What an optimal T2′ certificate looks like

Example 1: [H₂Al···H···H]⁺ with H1 1.67 Å from Al and 1.17 Å from H5 (singlet), in 6-31+G

The reacting complex [H₂Al···H···H]⁺, with H1 1.67 Å from Al and 1.17 Å from H5, in a straight line. Its nuclei are fixed at these points, in Å:
H1 0 0 1.496
Al 0 0 −0.174
H3 0 1.345 −0.95
H4 0 −1.345 −0.95
H5 0 0 2.666
We keep 6 electrons in 20 localized RHF/6-31+G orbitals, and freeze 10 core electrons. Filled in Hartree–Fock: 1 = σ(Al–H1–H5), 2 = σ(Al–H3), 3 = σ(Al–H4). Empty: 4 = σ*(H1–Al), 5 = σ*(H1–H5), 6 = px(Al), 7 = σ*(Al–H3), 8 = σ*(Al–H4). Outer (empty, and beyond the valence shells): 9 = s on H1; 10–17 = s, s′, px, py, pz, px′, py′, pz′ on Al; 18 = s on H3; 19 = s on H4; 20 = s on H5.

H is the Hamiltonian in these orbitals, defined by its integrals rounded to doubles, and E₀ is its lowest singlet energy, in this finite basis and not the continuum. Energies are in millihartree, measured from the Hartree–Fock energy, rounded to −243.78519 hartree. Hartree–Fock means the solution that our iterations reach, which need not be the lowest. Bounds are proved, rounding errors included, and other numbers are only computed. The bounds are rounded outwards, and the windows between them come from the printed numbers. A solve can stop short of its optimum, usually by under 0.1 millihartree, so two solves of the same program can differ slightly.

A lower bound L comes from a semidefinite program that writes H − L as a sum of squares, plus terms that vanish at this electron number and spin. The P, Q and G conditions supply the squares O†O in which O is a sum of terms a_p a_q (P), of terms a†_p a†_q (Q), or of terms a†_p a_q and a constant (G). The T2′ condition supplies (C + u)†(C + u) + (C + v)(C + v)†, whose three-body parts cancel. Here C is a sum of cubic terms a†_p a_q a_r, and u and v are sums of single annihilators. We use the doublet part of T2′, in which C has spin ½ and is a sum of terms E_pq a_r, where E_pq = a†_p↑ a_q↑ + a†_p↓ a_q↓. The dual program minimizes the energy over one- and two-electron density matrices that give the vanishing terms a zero mean and no allowed square a negative one. No real state need have these relaxed density matrices. A square's mean is a quadratic form in its coefficients, so each condition says that this form's matrix has no negative eigenvalue. To write it, we normal-order the terms with respect to Hartree–Fock, and count distinct products of spin-orbital operators as orthonormal.

An upper bound comes from a trial state, for which we try two or more choices of orbitals and starting point, suggested by a rough solve with T2′, and keep the most promising. Apart from the bound, we compute the state's second-order perturbation correction, from a random sample of its terms if there are too many to sum. After the rough solve, each solve starts near the trial state's density matrices or from an earlier solution, so a relaxed value that hardly affects the lower bound can stay too close to the trial state's.

A selected-CI trial state of about 20,000 determinants in natural orbitals gives E₀ ≤ −81.02, and second-order perturbation theory would lower its energy by less than 0.01. P, Q and G give E₀ ≥ −89.62, so the window between the bounds is 8.60 wide. Adding T2′ gives E₀ ≥ −81.28, a window of 0.26.

Where the energy is. The pair energy of two occupied orbitals is the mean of the terms of H that move an electron from each into the empty orbitals.
pair (a selection) | in the trial state | relaxed, with P, Q and G | relaxed, with T2′ too
1,1: σ(Al–H1–H5), σ(Al–H1–H5) | −29.9 | −31.5 | −29.9
1,3: σ(Al–H1–H5), σ(Al–H4) | −2.1 | −2.9 | −2.1
2,2: σ(Al–H3), σ(Al–H3) | −20.0 | −21.9 | −20.0
2,3: σ(Al–H3), σ(Al–H4) | −3.9 | −4.8 | −3.9

Where the slack is. The certificate isn't unique, since a conserved quantity such as N̂ times an annihilator can be moved between C and u and v. We move all of those out of C, which makes its coefficients traceless. A block's weight is the sum of its squared coefficients, its rank counts its orthogonal squares that weigh over 1 millihartree, and its slack is the mean of its squares in the trial state. The slacks add up to the window, apart from rounding. A spin multiplet of squares counts once in the rank, and in full in the weight. With T2′, the ranks can depend on how many squares our solver starts with, and need not be what the optimum requires. With P, Q and G alone:
block | rank | weight | slack
singlet P | 152 | 20000 | 1.70
triplet P | 121 | 27000 | 1.05
singlet Q | 4 | 670 | 0.99
triplet Q | 0 | under 1 | 0.00
singlet G | 64 | 9800 | 3.30
triplet G | 49 | 9600 | 1.55
With T2′:
block | rank | weight | slack
singlet P | 89 | 6900 | 0.01
triplet P | 77 | 5700 | 0.00
singlet Q | 1 | 47 | 0.02
triplet Q | 0 | under 1 | 0.00
singlet G | 18 | 380 | 0.01
triplet G | 22 | 670 | 0.00
T2′ | 28 | 20000 | 0.22

Dressed annihilators. The Hartree–Fock state is annihilated by a_s if s is empty and by a†_s if s is filled. So call a_s the leading term of s, in u if s is empty and in v if it is filled. Let Z be the Gram matrix of the T2′ squares' coefficients, shared equally between the two spins, and let W be its block on the leading terms. Column s of Z W⁻¹ defines a square τ_s with the coefficient 1 on the leading term of s and 0 on the other leading terms. With no repulsion, W could be f − μ on the empty orbitals and μ − f on the filled ones, for the Fock matrix f and a Fermi level μ. The table compares them, for the valence orbitals and one outer orbital of each type. It then gives, in thousandths, the trial state's mean of the leading term's square alone (n_s or 1 − n_s, for one spin), its mean of τ_s, and the mean of τ_s at the relaxed density matrices of P, Q and G, where a negative value is a violation. We start the solver with each W_ss near |f_ss − μ|. We stop it once the bound has settled, so a W_ss that hardly affects the bound can still be well off its optimal value.
orbital (a selection) | f_ss | W_ss | leading term alone | τ_s | τ_s, relaxed
1 σ(Al–H1–H5) | −843 | 275 | 36.1 | 0.09 | −4.3
2 σ(Al–H3) | −707 | 152 | 23.6 | 0.22 | −3.9
3 σ(Al–H4) | −707 | 152 | 23.6 | 0.22 | −3.9
4 σ*(H1–Al) | 25 | 255 | 7.1 | 0.15 | −3.0
5 σ*(H1–H5) | −46 | 157 | 34.7 | 0.29 | −3.3
6 px(Al) | −168 | 85 | 2.8 | 0.01 | 0.3
7 σ*(Al–H3) | 161 | 369 | 16.0 | 0.06 | −2.7
8 σ*(Al–H4) | 161 | 369 | 16.0 | 0.06 | −2.7
9 outer s(H1) | 886 | 1020 | 0.8 | 0.00 | 0.1
10 outer s(Al) | 113 | 352 | 0.8 | 0.00 | 0.1
12 outer px(Al) | 224 | 480 | 0.3 | 0.00 | 0.0

Off the diagonal:
orbitals (a selection) | f_st | W_st
2,3 (occupied) | −58 | 53
1,3 (occupied) | −37 | 30
8,19 (empty) | 339 | 244
4,9 (empty) | −225 | −184
5,20 (empty) | 205 | 131
4,5 (empty) | 185 | 148

Double excitations. If the state has the amplitude t on the excitation i↑ j↓ → a↑ b↓, then to first order τ_a needs the term −t E_bj a_i and τ_i the term t E_jb a_a, in order to vanish on it. First-order perturbation theory with the diagonal of f gives t = −(ai|bj)/Δ, where Δ = f_aa + f_bb − f_ii − f_jj. The trial state's counterpart is ⟨a†_a↑ a†_b↓ a_j↓ a_i↑⟩.
i,j → a,b (a selection) | (ai|bj) | Δ | first-order t | trial state | coefficient in τ_a | in τ_i
1,1 → 4,4: σ(Al–H1–H5), σ(Al–H1–H5) → σ*(H1–Al), σ*(H1–Al) | 51 | 1736 | −0.029 | −0.033 | 0.006 | −0.043
1,1 → 5,4: σ(Al–H1–H5), σ(Al–H1–H5) → σ*(H1–H5), σ*(H1–Al) | 8 | 1665 | −0.005 | 0.021 | 0.038 | 0.036
1,1 → 5,5: σ(Al–H1–H5), σ(Al–H1–H5) → σ*(H1–H5), σ*(H1–H5) | 152 | 1594 | −0.095 | −0.161 | 0.150 | −0.109
1,1 → 9,9: σ(Al–H1–H5), σ(Al–H1–H5) → outer s(H1), outer s(H1) | 58 | 3458 | −0.017 | −0.013 | 0.016 | −0.007
1,3 → 6,6: σ(Al–H1–H5), σ(Al–H4) → px(Al), px(Al) | 6 | 1214 | −0.005 | −0.006 | 0.005 | −0.007
2,1 → 5,5: σ(Al–H3), σ(Al–H1–H5) → σ*(H1–H5), σ*(H1–H5) | −8 | 1458 | 0.005 | 0.018 | −0.023 | 0.007
2,2 → 4,7: σ(Al–H3), σ(Al–H3) → σ*(H1–Al), σ*(Al–H3) | −8 | 1600 | 0.005 | 0.022 | −0.028 | 0.019
2,2 → 8,7: σ(Al–H3), σ(Al–H3) → σ*(Al–H4), σ*(Al–H3) | 11 | 1736 | −0.006 | −0.016 | 0.018 | −0.022
2,2 → 13,13: σ(Al–H3), σ(Al–H3) → outer py(Al), outer py(Al) | 19 | 1840 | −0.010 | −0.011 | 0.012 | −0.009
2,2 → 18,18: σ(Al–H3), σ(Al–H3) → outer s(H3), outer s(H3) | 63 | 3114 | −0.020 | −0.019 | 0.023 | −0.009
2,3 → 6,6: σ(Al–H3), σ(Al–H4) → px(Al), px(Al) | 14 | 1078 | −0.013 | −0.024 | 0.016 | −0.016
2,3 → 8,4: σ(Al–H3), σ(Al–H4) → σ*(Al–H4), σ*(H1–Al) | 4 | 1600 | −0.003 | −0.009 | 0.007 | −0.006
2,3 → 8,8: σ(Al–H3), σ(Al–H4) → σ*(Al–H4), σ*(Al–H4) | −10 | 1736 | 0.006 | 0.017 | −0.017 | 0.012
3,1 → 5,5: σ(Al–H4), σ(Al–H1–H5) → σ*(H1–H5), σ*(H1–H5) | −8 | 1458 | 0.005 | 0.018 | −0.023 | 0.007
3,2 → 4,4: σ(Al–H4), σ(Al–H3) → σ*(H1–Al), σ*(H1–Al) | 11 | 1464 | −0.008 | −0.013 | 0.011 | −0.012
3,3 → 4,4: σ(Al–H4), σ(Al–H4) → σ*(H1–Al), σ*(H1–Al) | 23 | 1464 | −0.016 | −0.022 | 0.029 | −0.026
3,3 → 5,8: σ(Al–H4), σ(Al–H4) → σ*(H1–H5), σ*(Al–H4) | 12 | 1529 | −0.008 | −0.021 | 0.038 | −0.023
3,3 → 6,6: σ(Al–H4), σ(Al–H4) → px(Al), px(Al) | 24 | 1078 | −0.022 | −0.022 | 0.021 | −0.025
3,3 → 8,8: σ(Al–H4), σ(Al–H4) → σ*(Al–H4), σ*(Al–H4) | 123 | 1736 | −0.071 | −0.108 | 0.103 | −0.080

Other terms. These are the largest coefficients of E_pq a_r in some of the τ_s. Before each we give the integral (sr|pq), to which its product with a†_s contributes.

τ_4, led by σ*(H1–Al):
p,q,r | (sr|pq) | coefficient
20,5,5: outer s(H5), σ*(H1–H5), σ*(H1–H5) | −16 | −0.30
20,1,20: outer s(H5), σ(Al–H1–H5), outer s(H5) | 12 | 0.29
20,20,1: outer s(H5), outer s(H5), σ(Al–H1–H5) | 66 | 0.23
5,5,5: σ*(H1–H5), σ*(H1–H5), σ*(H1–H5) | 8 | −0.23
20,5,1: outer s(H5), σ*(H1–H5), σ(Al–H1–H5) | 25 | 0.23
14,5,5: outer pz(Al), σ*(H1–H5), σ*(H1–H5) | 1 | −0.21
10,6,6: outer s(Al), px(Al), px(Al) | −5 | −0.19
19,19,3: outer s(H4), outer s(H4), σ(Al–H4) | 5 | 0.18

τ_13, led by outer py(Al):
p,q,r | (sr|pq) | coefficient
12,6,13: outer px(Al), px(Al), outer py(Al) | −30 | 0.03
15,15,13: outer px′(Al), outer px′(Al), outer py(Al) | 127 | 0.03
19,8,8: outer s(H4), σ*(Al–H4), σ*(Al–H4) | 21 | 0.02
18,7,7: outer s(H3), σ*(Al–H3), σ*(Al–H3) | −21 | −0.02
17,9,8: outer pz′(Al), outer s(H1), σ*(Al–H4) | 1 | 0.02
2,2,2: σ(Al–H3), σ(Al–H3), σ(Al–H3) | −34 | −0.02
17,9,7: outer pz′(Al), outer s(H1), σ*(Al–H3) | −1 | −0.02
3,3,3: σ(Al–H4), σ(Al–H4), σ(Al–H4) | 34 | 0.02

τ_14, led by outer pz(Al):
p,q,r | (sr|pq) | coefficient
20,20,1: outer s(H5), outer s(H5), σ(Al–H1–H5) | 6 | 0.07
5,5,5: σ*(H1–H5), σ*(H1–H5), σ*(H1–H5) | 18 | −0.07
20,1,20: outer s(H5), σ(Al–H1–H5), outer s(H5) | −5 | 0.06
20,5,5: outer s(H5), σ*(H1–H5), σ*(H1–H5) | 8 | −0.06
20,5,1: outer s(H5), σ*(H1–H5), σ(Al–H1–H5) | 0 | 0.05
1,1,4: σ(Al–H1–H5), σ(Al–H1–H5), σ*(H1–Al) | 59 | 0.05
11,11,4: outer s′(Al), outer s′(Al), σ*(H1–Al) | 1 | −0.04
1,1,5: σ(Al–H1–H5), σ(Al–H1–H5), σ*(H1–H5) | 6 | −0.04

How the squares rebuild H. The term a†_s↑ a†_p↓ a_q↓ a_r↑ has the coefficient (sr|pq) in H. The T2′ squares supply it through products of a cubic term with a single operator from u or v, which can carry any of the four indices, and through products of two cubic terms. Up to rounding, the parts in each row add up to the integral.
integral (a selection) | value | single s | single r | single p | single q | two cubic terms | P | Q and G
(1,5|1,5) | 152 | 30 | 26 | 30 | 26 | 18 | 19 | 3
(1,5|9,5) | −81 | −46 | −6 | −11 | −4 | −3 | −9 | −1
(2,7|2,7) | 123 | 13 | 39 | 13 | 39 | 4 | 10 | 4
(3,8|19,8) | −85 | −17 | −25 | −7 | −23 | 7 | −20 | 0
(5,20|5,20) | 114 | 3 | 61 | 3 | 61 | 3 | −17 | 0
(8,19|8,19) | 101 | 4 | 35 | 4 | 35 | 3 | 20 | 0

Example 2: alane with its Al–H2, Al–H3 and Al–H4 bonds stretched to 2.15 Å, in 6-31G*

The definitions and methods carry over from above, with every symbol now referring to this example.

Alane (AlH₃, SMILES [AlH3]), with its Al–H2, Al–H3 and Al–H4 bonds stretched from 1.55 to 2.15 Å. Its nuclei are fixed at these points, in Å:
Al 0 0 0
H2 0 0 2.15
H3 1.862 0 −1.075
H4 −1.862 0 −1.075
We keep 6 electrons in 19 localized RHF/6-31G* orbitals, and freeze 10 core electrons. Filled in Hartree–Fock: 1 = σ(Al–H2), 2 = σ(Al–H3), 3 = σ(Al–H4). Empty: 4 = py(Al), 5 = σ*(Al–H2), 6 = σ*(Al–H3), 7 = σ*(Al–H4). Outer (empty, and beyond the valence shells): 8–16 = s, px, py, pz, dxy, dyz, dz², dxz, dx²−y² on Al; 17 = s on H2; 18 = s on H3; 19 = s on H4.

Energies are in millihartree, measured from the Hartree–Fock energy, rounded to −243.47234 hartree.

A selected-CI trial state of about 310,000 determinants in natural orbitals gives E₀ ≤ −104.02, and second-order perturbation theory would lower its energy by less than 0.01. P, Q and G give E₀ ≥ −116.86, so the window between the bounds is 12.84 wide. Adding T2′ gives E₀ ≥ −104.60, a window of 0.58.

Where the energy is.
pair (a selection) | in the trial state | relaxed, with P, Q and G | relaxed, with T2′ too
1,1: σ(Al–H2), σ(Al–H2) | −27.1 | −29.8 | −27.2
1,3: σ(Al–H2), σ(Al–H4) | −4.8 | −6.0 | −4.9

Where the slack is. With P, Q and G alone:
block | rank | weight | slack
singlet P | 138 | 17000 | 2.38
triplet P | 118 | 27000 | 1.56
singlet Q | 4 | 460 | 1.13
triplet Q | 0 | under 1 | 0.00
singlet G | 44 | 8900 | 5.72
triplet G | 30 | 7100 | 2.02
With T2′:
block | rank | weight | slack
singlet P | 90 | 9000 | 0.03
triplet P | 58 | 5900 | 0.01
singlet Q | 1 | 24 | 0.02
triplet Q | 0 | under 1 | 0.00
singlet G | 7 | 410 | 0.02
triplet G | 6 | 110 | 0.00
T2′ | 22 | 18000 | 0.49

Dressed annihilators.
orbital (a selection) | f_ss | W_ss | leading term alone | τ_s | τ_s, relaxed
1 σ(Al–H2) | −421 | 119 | 49.8 | 0.66 | −11.6
2 σ(Al–H3) | −421 | 119 | 49.8 | 0.66 | −11.5
3 σ(Al–H4) | −421 | 119 | 49.8 | 0.66 | −11.6
4 py(Al) | 26 | 37 | 6.5 | 0.25 | −0.2
5 σ*(Al–H2) | 187 | 177 | 42.6 | 0.24 | −8.3
6 σ*(Al–H3) | 187 | 177 | 42.6 | 0.24 | −8.3
7 σ*(Al–H4) | 187 | 177 | 42.6 | 0.24 | −8.3
8 outer s(Al) | 234 | 249 | 1.4 | 0.01 | 0.2
9 outer px(Al) | 262 | 286 | 1.9 | 0.02 | −0.1
12 outer dxy(Al) | 615 | 524 | 1.0 | 0.01 | −0.2
17 outer s(H2) | 1094 | 905 | 0.9 | 0.01 | 0.0

Off the diagonal:
orbitals (a selection) | f_st | W_st
1,3 (occupied) | −42 | 34
5,17 (empty) | 244 | 163
4,10 (empty) | −67 | −18
9,15 (empty) | −60 | −50
5,14 (empty) | 59 | 51

Double excitations.
i,j → a,b (a selection) | (ai|bj) | Δ | first-order t | trial state | coefficient in τ_a | in τ_i
1,1 → 4,4: σ(Al–H2), σ(Al–H2) → py(Al), py(Al) | 18 | 894 | −0.020 | −0.019 | 0.042 | −0.017
1,1 → 14,5: σ(Al–H2), σ(Al–H2) → outer dz²(Al), σ*(Al–H2) | 26 | 1713 | −0.015 | −0.018 | 0.016 | −0.006
1,1 → 14,14: σ(Al–H2), σ(Al–H2) → outer dz²(Al), outer dz²(Al) | 29 | 2210 | −0.013 | −0.013 | 0.015 | −0.006
1,1 → 17,17: σ(Al–H2), σ(Al–H2) → outer s(H2), outer s(H2) | 64 | 3030 | −0.021 | −0.016 | 0.019 | −0.005
1,2 → 5,5: σ(Al–H2), σ(Al–H3) → σ*(Al–H2), σ*(Al–H2) | −7 | 1216 | 0.006 | 0.023 | −0.025 | 0.008
2,1 → 4,4: σ(Al–H3), σ(Al–H2) → py(Al), py(Al) | 11 | 894 | −0.012 | −0.022 | 0.020 | −0.020
2,1 → 5,6: σ(Al–H3), σ(Al–H2) → σ*(Al–H2), σ*(Al–H3) | −1 | 1216 | 0.001 | 0.014 | −0.010 | 0.017
2,1 → 5,7: σ(Al–H3), σ(Al–H2) → σ*(Al–H2), σ*(Al–H4) | −5 | 1216 | 0.004 | 0.013 | −0.010 | 0.014
2,2 → 5,5: σ(Al–H3), σ(Al–H3) → σ*(Al–H2), σ*(Al–H2) | 13 | 1216 | −0.011 | −0.015 | 0.015 | −0.018
2,2 → 5,6: σ(Al–H3), σ(Al–H3) → σ*(Al–H2), σ*(Al–H3) | 14 | 1216 | −0.012 | −0.031 | 0.027 | −0.049
2,2 → 6,6: σ(Al–H3), σ(Al–H3) → σ*(Al–H3), σ*(Al–H3) | 117 | 1216 | −0.096 | −0.165 | 0.153 | −0.168
2,2 → 12,4: σ(Al–H3), σ(Al–H3) → outer dxy(Al), py(Al) | 16 | 1483 | −0.011 | −0.010 | 0.012 | −0.009
2,3 → 4,13: σ(Al–H3), σ(Al–H4) → py(Al), outer dyz(Al) | −7 | 1483 | 0.005 | 0.007 | −0.004 | 0.002
2,3 → 6,11: σ(Al–H3), σ(Al–H4) → σ*(Al–H3), outer pz(Al) | 6 | 1291 | −0.005 | −0.006 | 0.006 | −0.004
2,3 → 9,6: σ(Al–H3), σ(Al–H4) → outer px(Al), σ*(Al–H3) | −5 | 1291 | 0.004 | 0.006 | −0.005 | 0.002
3,1 → 9,5: σ(Al–H4), σ(Al–H2) → outer px(Al), σ*(Al–H2) | 8 | 1291 | −0.006 | −0.007 | 0.009 | −0.012
3,1 → 9,7: σ(Al–H4), σ(Al–H2) → outer px(Al), σ*(Al–H4) | 6 | 1291 | −0.005 | −0.008 | 0.008 | −0.002
3,3 → 7,16: σ(Al–H4), σ(Al–H4) → σ*(Al–H4), outer dx²−y²(Al) | 14 | 1691 | −0.008 | −0.008 | 0.017 | 0.001
3,3 → 9,9: σ(Al–H4), σ(Al–H4) → outer px(Al), outer px(Al) | 14 | 1366 | −0.010 | −0.010 | 0.012 | −0.008
3,3 → 15,7: σ(Al–H4), σ(Al–H4) → outer dxz(Al), σ*(Al–H4) | 21 | 1724 | −0.012 | −0.016 | 0.014 | −0.009
3,3 → 15,15: σ(Al–H4), σ(Al–H4) → outer dxz(Al), outer dxz(Al) | 23 | 2232 | −0.010 | −0.010 | 0.011 | −0.007

Other terms.

τ_2, led by σ(Al–H3):
p,q,r | (sr|pq) | coefficient
18,18,6: outer s(H3), outer s(H3), σ*(Al–H3) | −160 | 0.24
18,18,2: outer s(H3), outer s(H3), σ(Al–H3) | 442 | −0.24
4,12,2: py(Al), outer dxy(Al), σ(Al–H3) | 44 | −0.21
2,2,2: σ(Al–H3), σ(Al–H3), σ(Al–H3) | 452 | −0.19
18,6,6: outer s(H3), σ*(Al–H3), σ*(Al–H3) | −83 | 0.19
9,16,2: outer px(Al), outer dx²−y²(Al), σ(Al–H3) | −29 | 0.18
2,6,6: σ(Al–H3), σ*(Al–H3), σ*(Al–H3) | 117 | −0.17
2,6,2: σ(Al–H3), σ*(Al–H3), σ(Al–H3) | −76 | 0.17

τ_4, led by py(Al):
p,q,r | (sr|pq) | coefficient
13,1,17: outer dyz(Al), σ(Al–H2), outer s(H2) | −2 | 0.13
17,13,5: outer s(H2), outer dyz(Al), σ*(Al–H2) | −3 | 0.13
13,5,5: outer dyz(Al), σ*(Al–H2), σ*(Al–H2) | 20 | 0.12
4,3,19: py(Al), σ(Al–H4), outer s(H4) | −3 | 0.12
4,2,18: py(Al), σ(Al–H3), outer s(H3) | −3 | 0.12
4,1,17: py(Al), σ(Al–H2), outer s(H2) | −3 | 0.12
12,3,19: outer dxy(Al), σ(Al–H4), outer s(H4) | 2 | −0.11
12,2,18: outer dxy(Al), σ(Al–H3), outer s(H3) | −2 | 0.11

τ_15, led by outer dxz(Al):
p,q,r | (sr|pq) | coefficient
12,4,5: outer dxy(Al), py(Al), σ*(Al–H2) | 25 | 0.03
10,4,15: outer py(Al), py(Al), outer dxz(Al) | −79 | −0.03
18,18,6: outer s(H3), outer s(H3), σ*(Al–H3) | −53 | −0.03
19,19,7: outer s(H4), outer s(H4), σ*(Al–H4) | 53 | 0.03
13,4,7: outer dyz(Al), py(Al), σ*(Al–H4) | −22 | −0.02
13,4,6: outer dyz(Al), py(Al), σ*(Al–H3) | 22 | 0.02
6,2,15: σ*(Al–H3), σ(Al–H3), outer dxz(Al) | 52 | 0.02
7,3,15: σ*(Al–H4), σ(Al–H4), outer dxz(Al) | 52 | 0.02

τ_16, led by outer dx²−y²(Al):
p,q,r | (sr|pq) | coefficient
18,6,18: outer s(H3), σ*(Al–H3), outer s(H3) | 6 | 0.04
19,7,19: outer s(H4), σ*(Al–H4), outer s(H4) | 6 | 0.04
8,4,4: outer s(Al), py(Al), py(Al) | −3 | −0.03
10,8,4: outer py(Al), outer s(Al), py(Al) | −29 | −0.03
13,5,4: outer dyz(Al), σ*(Al–H2), py(Al) | −27 | −0.03
4,5,4: py(Al), σ*(Al–H2), py(Al) | −20 | −0.03
4,6,4: py(Al), σ*(Al–H3), py(Al) | −20 | −0.03
4,7,4: py(Al), σ*(Al–H4), py(Al) | −20 | −0.03

How the squares rebuild H.
integral (a selection) | value | single s | single r | single p | single q | two cubic terms | P | Q and G
(1,17|1,17) | 64 | 1 | 22 | 1 | 22 | 5 | 13 | 1
(1,17|5,17) | −73 | −3 | −38 | 0 | −32 | −2 | 2 | 0
(2,3|7,3) | 15 | 0 | 5 | 3 | 5 | 2 | 0 | 0
(3,7|3,7) | 117 | 20 | 27 | 20 | 27 | 10 | 10 | 3
(3,7|19,7) | −83 | −19 | −15 | −10 | −10 | −2 | −29 | 3
(4,12|4,12) | 51 | 1 | 2 | 1 | 2 | 4 | 41 | 0
(7,19|7,19) | 103 | 4 | 33 | 4 | 33 | 9 | 23 | −1